Grand potential of free fermions on a two-dimensional net with coordination 3, 4, 5 and 6 at T = 1/4

The infinite net has sites A, B, C and D in each cell (r₁,r₂). The bonds are A–B(−1,0), A–C, A–C(0,−1), B–B(0,1), B–D, B–D(0,−1), C–C(0,1), C–D, C–D(0,−1) and their translates, where a bare letter means cell 0. Spinless fermions hop with the one-particle matrix h, whose elements are −1 on every bond, with site energies 1 on A and −1 on B, C, D measured from the chemical potential. With Boltzmann's constant 1, bound W = −1/4 − T ln 2 − Ω, where Ω is the grand potential per site.

Bounds are rounded outwards (lower ones down, upper ones up), and the gaps between them come from the printed numbers.

Over h's eigenvalues ε, Ω = ⟨ε⟩/2 − T⟨ln 2cosh(ε/2T)⟩. So W is the mean of g(x) = (1/4) ln cosh(2√x) over the spectrum of x = h². As a sum of T ln(1 + x/ν²) over Matsubara frequencies ν, g has derivatives of alternating sign. The absolute entries of h map the site weights (2, 2, 3, 2) to (10, 12, 17, 12), at most 6 times as much, so x ≤ 36.

Summing the squares in a row of hᵏ gives the diagonal of h²ᵏ.
At A, h²: 4×1² = 4; h⁴: 4² + 2² + 12×1² = 32; h⁶: 2×11² + 8² + 3×4² + 6×3² + 6×2² + 14×1² = 446; h⁸: 2×33² + 2×32² + 2×23² + 2×22² + 2×17² + 5×16² + 2×14² + 3×8² + 4×7² + 6×6² + 2×5² + 4×3² + 4×2² + 14×1² = 9222.
At B, h²: 6×1² = 6; h⁴: 6² + 4×3² + 2² + 10×1² = 86; h⁶: 18² + 4×15² + 10² + 8² + 2×7² + 2×6² + 2×5² + 6×3² + 5×2² + 10×1² = 1692; h⁸: 86² + 2×65² + 2×62² + 60² + 2×44² + 2×35² + 2×29² + 2×22² + 4×17² + 16² + 2×14² + 2×10² + 2×9² + 3×8² + 2×7² + 4×6² + 8×3² + 4×2² + 10×1² = 38804.
At C, h²: 7×1² = 7; h⁴: 7² + 2×4² + 2×3² + 2² + 12×1² = 115; h⁶: 23² + 2×18² + 2×17² + 2×11² + 10² + 6×7² + 2×4² + 2×3² + 6×2² + 10×1² = 2475.
At D, h²: 5×1² = 5; h⁴: 5² + 4×3² + 3×2² + 8×1² = 81; h⁶: 3×17² + 2×15² + 2×10² + 2×7² + 2×6² + 4² + 2×3² + 6×2² + 12×1² = 1757; h⁸: 81² + 2×75² + 2×65² + 2×55² + 2×41² + 2×35² + 32² + 2×22² + 2×17² + 2×16² + 2×11² + 2×9² + 2×8² + 2×7² + 6×6² + 4×3² + 6×2² + 12×1² = 42123.

For k = 0, 1, …, the moments mₖ = ⟨xᵏ⟩ begin 1, 11/2, 157/2, 3185/2, 74765/2, 1872761/2, 48538849/2, 642418674. The means of (36 − x)xᵏ begin 61/2, 239/2, 2467/2, 39895/2, 818779/2, 18880547/2.

A Gauss, Radau or Lobatto rule replaces the spectrum by a few weighted nodes with the same moments up to order K, fixing none, one or both ends of x's range as nodes. The others are the roots of a polynomial that is orthogonal under the weight which vanishes at those ends. The rule integrates a Hermite interpolant of g, whose remainder has one sign, so rules with a node at 0 give lower bounds and the others upper bounds.
K = 1: Lobatto gives (61/72) g(0) + (11/72) g(36), so W ≥ 0.431.
   Gauss gives g(11/2), so W ≤ 1.000.
K = 2: Radau gives (193/314) g(0) + (121/314) g(157/11), so W ≥ 0.661.
   Radau gives 0.95069 g(239/61) + (193/3914) g(36) ≈ 0.7762 + 0.1394, so W ≤ 0.916.
K = 3: Lobatto gives 0.5256 g(0) + 0.4509 g(2467/239) + 0.02350 g(36) ≈ 0 + 0.646 + 0.066, so W ≥ 0.712.
   Gauss, from the roots of 193x² − 4643x + 10386, gives 0.8424 g(2.496) + 0.1576 g(21.56) ≈ 0.520 + 0.339, so W ≤ 0.859.
K = 4: Radau, from the roots of 5193x² − 161185x + 796940, gives 0.39912 g(0) + 0.50504 g(6.171) + 0.095837 g(24.87) ≈ 0 + 0.540 + 0.222, so W ≥ 0.762.
   Radau, from the roots of 6669x² − 131713x + 246344, gives 0.7940 g(2.092) + 0.19508 g(17.66) + 0.010955 g(36) ≈ 0.4372 + 0.3761 + 0.0310, so W ≤ 0.845.
K = 5: Lobatto, from the roots of 215551x² − 6079201x + 26769798, gives 0.3693 g(0) + 0.5150 g(5.461) + 0.1115 g(22.74) + 0.004227 g(36) ≈ 0 + 0.5125 + 0.2465 + 0.0119, so W ≥ 0.770.
   Gauss, from the roots of 318073x³ − 11847097x² + 96312452x − 106252624, gives 0.648923 g(1.30551) + 0.27666 g(9.7815) + 0.074415 g(26.159) ≈ 0.25995 + 0.38469 + 0.17741, so W ≤ 0.823.

Gaps are relative to the last row's midpoint, W ≈ 0.797, and some odd K are skipped.
K | W ≥ | W ≤ | gap/W
6 | 0.782 | 0.817 | 4.4%
7 | 0.785 | 0.808 | 2.9%
8 | 0.789 | 0.805 | 2.0%
10 | 0.7937 | 0.8006 | 0.87%
12 | 0.7958 | 0.7991 | 0.41%
14 | 0.7965 | 0.7983 | 0.23%
16 | 0.79685 | 0.79766 | 0.10%
18 | 0.79698 | 0.79739 | 0.051%
20 | 0.79705 | 0.79726 | 0.026%
These rules and 20 exact moments took 0.3 s. The high-temperature series begins 11/4 − 157/6 + 5096/9 − 1016804/63 ≈ −15597, with growing terms. At K = 8, knowing only x ≤ 72 gives W ≤ 0.807, and having no ceiling W ≤ 0.808, which multiply the gap by 1.1 and 1.2.

The derivatives of ½√x tanh(√x/2T) and of √x alternate too. At K = 20, the first gives the energy −1.1871 ≤ ⟨H − μN⟩ ≤ −1.1858 per site, hence for the entropy s = (⟨H − μN⟩ − Ω)/T, 0.1329 ≤ s ≤ 0.1390. The second gives −1.207 ≤ Ω ≤ −1.193 at T = 0.